Spin conditions in density-matrix bounds: H₃NNH⁺ with N1–N2 at 1.7 Å, (7e, 7o)

The model geometry is Cs, with these bond lengths in Å: N1–N2 1.43; N1–H1 1.03; N2–H2, N2–H3 1.03; N2–H4 1.03. Angles: H4–N2–N1 108°, H2–N2–N1 113°, H1–N1–N2 106°. Dihedrals: H2–N2–N1–H1 61°, H4–N2–N1–H1 180°. From there N1–N2 is set to 1.7 Å, the pieces moving rigidly. H is the Coulomb Hamiltonian of 7 electrons in the 7 natural orbitals of a ²A″ CASSCF/cc-pVDZ solution, with 5 inner orbitals (4 a′, 1 a″) kept full. This finite model is defined by its integrals in double precision, and its lower bounds say nothing about the continuum.

Orbitals (Cs labels; main atomic weights):
1 (a′): σ(N2–H4); N2 2p 52%, H4 1s 31%
2 (a′): σ(N1–H1); N1 2p 55%, H1 1s 33%
3 (a′): σ(N1–N2); N2 2p 51%, N1 2p 40%
4 (a″): N1 2p
5 (a′): σ*(N1–N2); N1 2p 55%, N2 2p 31%
6 (a′): σ*(N1–H1); H1 1s 58%, N1 2p 26%
7 (a′): σ*(N2–H4); H4 1s 61%, N2 2p 24%

The determinant Φ with occupations |2221000⟩ and unpaired spins up lies at −110.8733 hartree. E is H's lowest doublet eigenvalue, in millihartree (mEh) from there, and −E will be called the correlation energy. How much does each way of imposing the spin tighten the lower bound, and can the bounds order the doublet and the quartet of this H?

Energy bounds are rounded outwards (lower ones down, upper ones up). The gaps and percentages that follow come from the printed numbers.

⟨H⟩ is linear in the one- and two-electron density matrices (the moments), so its minimum under conditions that every state obeys is a lower bound, here certified in interval arithmetic. The minimizing moments are called the optimum. With annihilators a, occupations n = a†a and their total N, ⟨B†B⟩ ≥ 0 for any linear combination B of monomials aa (D), a†a† (Q) or a†a (G). For aaa (T1) or a†aa (T2), the three-electron terms cancel in ⟨B†B + BB†⟩ ≥ 0. T2′ is ⟨B†B + CC†⟩ ≥ 0, where C is of type a†aa and B adds single annihilators to it.

Full CI (364 ²A″ functions) gives a state Ψ with the leading weights |2221000⟩ 0.941, |2201200⟩ 0.029, |2021020⟩ 0.0081, |0221002⟩ 0.0067, |2211100⟩ 0.0041, |1211101⟩ 0.0030 and occupations 1.980, 1.976, 1.930, 1.000, 0.070, 0.023, 0.020. Ψ proves E ≤ −87.753 and is numerically exact, so a lower bound's gap to that is its own slack. The lowest quartet (⁴A″, led by |2211100⟩ 0.971, |2011120⟩ 0.0087) is at most 226.828 and the lowest sextet (⁶A″, led by |2111110⟩ 0.965, |1211110⟩ 0.016) is at most 940.0.

With only ⟨X(N − 7)⟩ = 0, for X = 1 or a†a, every spin is admitted. ⟨X(S_z − 1/2)⟩ = 0 admits every S ≥ 1/2. ⟨S²⟩ = 3/4 can also be put on spin-averaged moments. One can also fix ⟨S²⟩ together with any S_z of the doublet. In the top component, S_z = 1/2, which is Ψ's and has 4 ↑ and 3 ↓ electrons, ⟨S₋S₊⟩ = 3/4 − 1/2×3/2 = 0, so ⟨XS₊⟩ = 0 as well.

Lower bounds on E, with gaps over the correlation energy (– was not run):
imposed | moments | DQG | DQG+T1 | DQG+T1+T2′ | seconds | ⟨S²⟩ at DQG
no spin | 437 | −98.19 (12%) | −89.98 (2.5%) | −88.005 (0.29%) | 0.3/0.5/3.1 | 0.74
S², averaged | 437 | −98.19 (12%) | −89.480 (2.0%) | −88.005 (0.29%) | 0.2/0.5/2.9 | 0.75
S_z = 1/2 alone | 1,107 | −92.63 (5.6%) | −88.853 (1.3%) | – | 1.5/2.4 | 0.75
S², S_z = 1/2, S₊ | 1,107 | −92.57 (5.5%) | −88.826 (1.2%) | −87.887 (0.15%) | 1.3/2.4/15 | 0.75

The top component closes 54% of the averaged DQG gap.

Even in the top component, the DQG optimum violates T1, for example on orbitals 1 [σ(N2–H4)], 3 [σ(N1–N2)], 5 [σ*(N1–N2)] and 7 [σ*(N2–H4)]. Take B₁ = a₅↓a₃↓a₃↑ and B₂ = a₇↑a₃↓a₁↓ (braces are anticommutators).
rounded mean of | Ψ | DQG
{B₁†, B₁} = n₃↑n₃↓n₅↓ + (1−n₃↑)(1−n₃↓)(1−n₅↓) = 1 − n₃↑ − n₃↓ − n₅↓ + n₃↑n₃↓ + n₃↑n₅↓ + n₃↓n₅↓ | 0.0007 | −0.0001
{B₂†, B₂} = n₁↓n₃↓n₇↑ + (1−n₁↓)(1−n₃↓)(1−n₇↑) | 0.0012 | −0.0005
{B₁†, B₂} = [n₃↓ + (1−n₃↓)]a†₃↑a†₅↓a₇↑a₁↓ = a†₃↑a†₅↓a₇↑a₁↓ | 0.0003 | 0.0015
The last column's −0.0005 for B₂ is already impossible, and the cross term makes it worse. For B = B₁ − B₂, ⟨B†B + BB†⟩ = −0.0001 − 0.0005 − 2×0.0015 = −0.0036, against 0.0013 in Ψ. Alone, this 2×2 block gives E ≥ −92.50, closing 1.5% of the gap.

There too, the DQG optimum violates T2, for example on orbitals 2 [σ(N1–H1)], 3 [σ(N1–N2)], 5 [σ*(N1–N2)] and 6 [σ*(N1–H1)]. Take B₁ = a†₅↓a₆↓a₆↑ and B₂ = a†₃↓a₆↑a₂↓.
rounded mean of | Ψ | DQG
{B₁†, B₁} = (1−n₅↓)n₆↑n₆↓ + n₅↓(1−n₆↑)(1−n₆↓) = n₅↓ − n₅↓n₆↑ − n₅↓n₆↓ + n₆↑n₆↓ | 0.0405 | 0.0408
{B₂†, B₂} = n₂↓(1−n₃↓)n₆↑ + (1−n₂↓)n₃↓(1−n₆↑) | 0.0029 | 0.0010
{B₁†, B₂} = −[n₆↑ + (1−n₆↑)]a†₃↓a†₆↓a₅↓a₂↓ = −a†₃↓a†₆↓a₅↓a₂↓ | 0.0073 | 0.0101
In the last column the cross term's size exceeds the Cauchy–Schwarz limit √(0.0408×0.0010) = 0.0064. For B = B₁ − 3B₂, ⟨B†B + BB†⟩ = 0.0408 + 9×0.0010 − 6×0.0101 = −0.0108, against 0.0228 in Ψ. Alone, this 2×2 block gains next to nothing.

With averaged moments, the DQG optimum violates T1, for example on orbitals 3 [σ(N1–N2)], 4 [N1 2p] and 5 [σ*(N1–N2)]. Take B₁ = a₅↓a₅↑a₄↑ and B₂ = a₅↑a₄↓a₃↑.
rounded mean of | averaged Ψ | DQG
{B₁†, B₁} = n₄↑n₅↑n₅↓ + (1−n₄↑)(1−n₅↑)(1−n₅↓) = 1 − n₄↑ − n₅↑ − n₅↓ + n₄↑n₅↑ + n₄↑n₅↓ + n₅↑n₅↓ | 0.495 | 0.497
{B₂†, B₂} = n₃↑n₄↓n₅↑ + (1−n₃↑)(1−n₄↓)(1−n₅↑) | 0.004 | −0.002
{B₁†, B₂} = −[n₅↑ + (1−n₅↑)]a†₄↑a†₅↓a₄↓a₃↑ = −a†₄↑a†₅↓a₄↓a₃↑ | −0.030 | −0.056
The last column's −0.002 for B₂ is already impossible, and the cross term makes it worse. For B = B₁ + 6B₂, ⟨B†B + BB†⟩ = 0.497 − 36×0.002 − 12×0.056 = −0.247, against 0.279 in the averaged Ψ.

The quartet is bounded with averaged moments and ⟨S²⟩ = 15/4. With the top component's bounds and the two trial energies, that encloses its height above the doublet.
conditions | quartet ≥ | at least | at most
DQG | 200.5 | 200.5 − (−87.753) = 288.253 | 226.828 − (−92.57) = 319.398
DQG+T1 | 224.81 | 224.81 − (−87.753) = 312.563 | 226.828 − (−88.826) = 315.654
DQG+T1+T2′ | 226.030 | 226.030 − (−87.753) = 313.783 | 226.828 − (−87.887) = 314.715
DQG proves that the doublet is the lower of the two in these orbitals, and the last rung pins the splitting to a width of 0.932, or 0.30% of the trial energies' difference.